Classical Heisenberg spins on the Cairo pentagonal lattice, with J₁ and J₂

The infinite Cairo pentagonal lattice has sites (0,0), (4,4) of type A and (1,−3), (−3,−1), (3,1), (−1,3) of type B, repeated with periods (8,0) and (0,8), with metric R² = x² + y². Each site has a classical unit vector S in three dimensions, and H = Σ J Sᵢ·Sⱼ, counting each pair once, with couplings labelled by symmetry class.

class | R² | example | pairs per site
1 | 8 | (5,−1) to (3,1), B–B | 1/3
2 | 10 | (0,0) to (3,1), A–B | 4/3

Bound the ground-state energy per site, E₀, for (J₁, J₂) = (3, 2), (5, −4) and (5, 2).

Decimal bounds are rounded outwards (lower ones down, upper ones up). Gaps come from the printed bounds.

The Luttinger–Tisza method relaxes |S| = 1 on every site to ⟨|S|²⟩ = 1 on average. The energy is then a quadratic form in Fourier modes, so E₀ ≥ min λ(k), where λ is the lowest eigenvalue of Λ = ½ Σ J e^(ik·r), summed over the separations r from one sublattice to another. Here k·r = ux + vy, and the sublattices are those of (0,0), (4,4), (3,1), (1,−3), (−1,3) and (−3,−1). The nonzero upper entries are
Λ₁₃ = (1/2)J₂ e^(i(3u+v))
Λ₁₄ = (1/2)J₂ e^(i(u−3v))
Λ₁₅ = (1/2)J₂ e^(i(−u+3v))
Λ₁₆ = (1/2)J₂ e^(i(−3u−v))
Λ₂₃ = (1/2)J₂ e^(i(−u−3v))
Λ₂₄ = (1/2)J₂ e^(i(−3u+v))
Λ₂₅ = (1/2)J₂ e^(i(3u−v))
Λ₂₆ = (1/2)J₂ e^(i(u+3v))
Λ₃₆ = (1/2)J₁ e^(i(2u−2v))
Λ₄₅ = (1/2)J₁ e^(i(−2u−2v))

Symmetric points of the zone, with some exact eigenvalues, are:
k₁ = (0°, 0°): −J₁/2 (×2), 0, J₁/2, and two more
k₂ = (22.5°, 0°)
k₃ = (22.5°, 22.5°): J₁/2 (×2), and four more

For (3, 2), in terms of each class's mean C = ⟨Sᵢ·Sⱼ⟩, the energy per site is E = C₁ + (8/3)C₂ ≥ −11/3.
In floating point, λ = −2.1762, −5/2, −2.8860 at the symmetric points. The least found is −2.8860, at k₃. A grid of N steps along each reciprocal period misses at most B(2π/N)²/8, where B sums bounds on Λ's second derivatives in those phases. With B = 5/8, the grids N = 8, 64, 8192 (refined only where needed, in interval arithmetic) each have the least λ = −2.8860, and so prove E₀ ≥ −2.935, −2.8868, −2.8861, in 0.5 s.
Lyons and Kaplan fix ⟨|S|²⟩ on each type of site, so a shift of Λ’s diagonal that sums to zero costs unit spins nothing. Adding −3/50 on A and 3/100 on B lifts the least λ to −2.8856, at k₃. With B = 5/8, the grid N = 8192 has the least λ = −2.8856, and so proves E₀ ≥ −2.8857.
Coplanar spins at azimuth k·r + φ on the site at r (one φ for each sublattice), with k = (22.5°, 22.5°), φ = (0°, −90°, 135°, 180°, 90°, −45°), all at polar angle 90° (as whenever none is given), have C = (−1, −0.7071) and E ≤ −2.8856. So −2.8857 ≤ E₀ ≤ −2.8856. Relative to the size of the upper bound, the gaps were 27% (bonds), 0.017% (Luttinger–Tisza) and 0.0035% (Lyons–Kaplan, all from the grid and rounding).

For (5, −4), E = (5/3)C₁ − (16/3)C₂ ≥ −7.
Here λ = −4.5433, −4.7170, −5.4408 at the symmetric points. The least found is −5.4408, at k₃. With B = 5/4, the grids N = 8, 64, 8192 each have the least λ = −5.44076, and so prove E₀ ≥ −5.538, −5.4423, −5.4408.
Adding 11/50 on A and −11/100 on B lifts the least λ to −5.4379, at k₃. With B = 5/4, the grid N = 8192 has the least λ = −5.4379, and so proves E₀ ≥ −5.4380.
Coplanar spins with k = (22.5°, 22.5°), φ = (0°, −90°, −45°, 0°, −90°, 135°) have C = (−1, 0.70711) and E ≤ −5.4379. So −5.4380 ≤ E₀ ≤ −5.4379. The gaps were 29% (bonds), 0.053% (Luttinger–Tisza) and 0.0018% (Lyons–Kaplan, all from the grid and rounding).

For (5, 2), E = (5/3)C₁ + (8/3)C₂ ≥ −13/3.
Here λ = −5/2, −3.2016, −3.6085 at the symmetric points. The least found is −3.6085, at k₃. With B = 5/8, the grids N = 8, 64, 8192 each have the least λ = −3.608495, and so prove E₀ ≥ −3.657, −3.6093, −3.6085.
Adding −8/11 on A and 4/11 on B lifts the least λ to −3.5523, at k₃. With B = 5/8, the grid N = 8192 has the least λ = −3.55229, and so proves E₀ ≥ −3.5523.
Coplanar spins with k = (22.5°, 22.5°), φ = (0°, −90°, 135°, 180°, 90°, −45°) have C = (−1, −0.7071) and E ≤ −3.5522. So −3.5523 ≤ E₀ ≤ −3.5522. The gaps were 22% (bonds), 1.6% (Luttinger–Tisza) and 0.0028% (Lyons–Kaplan, all from the grid and rounding).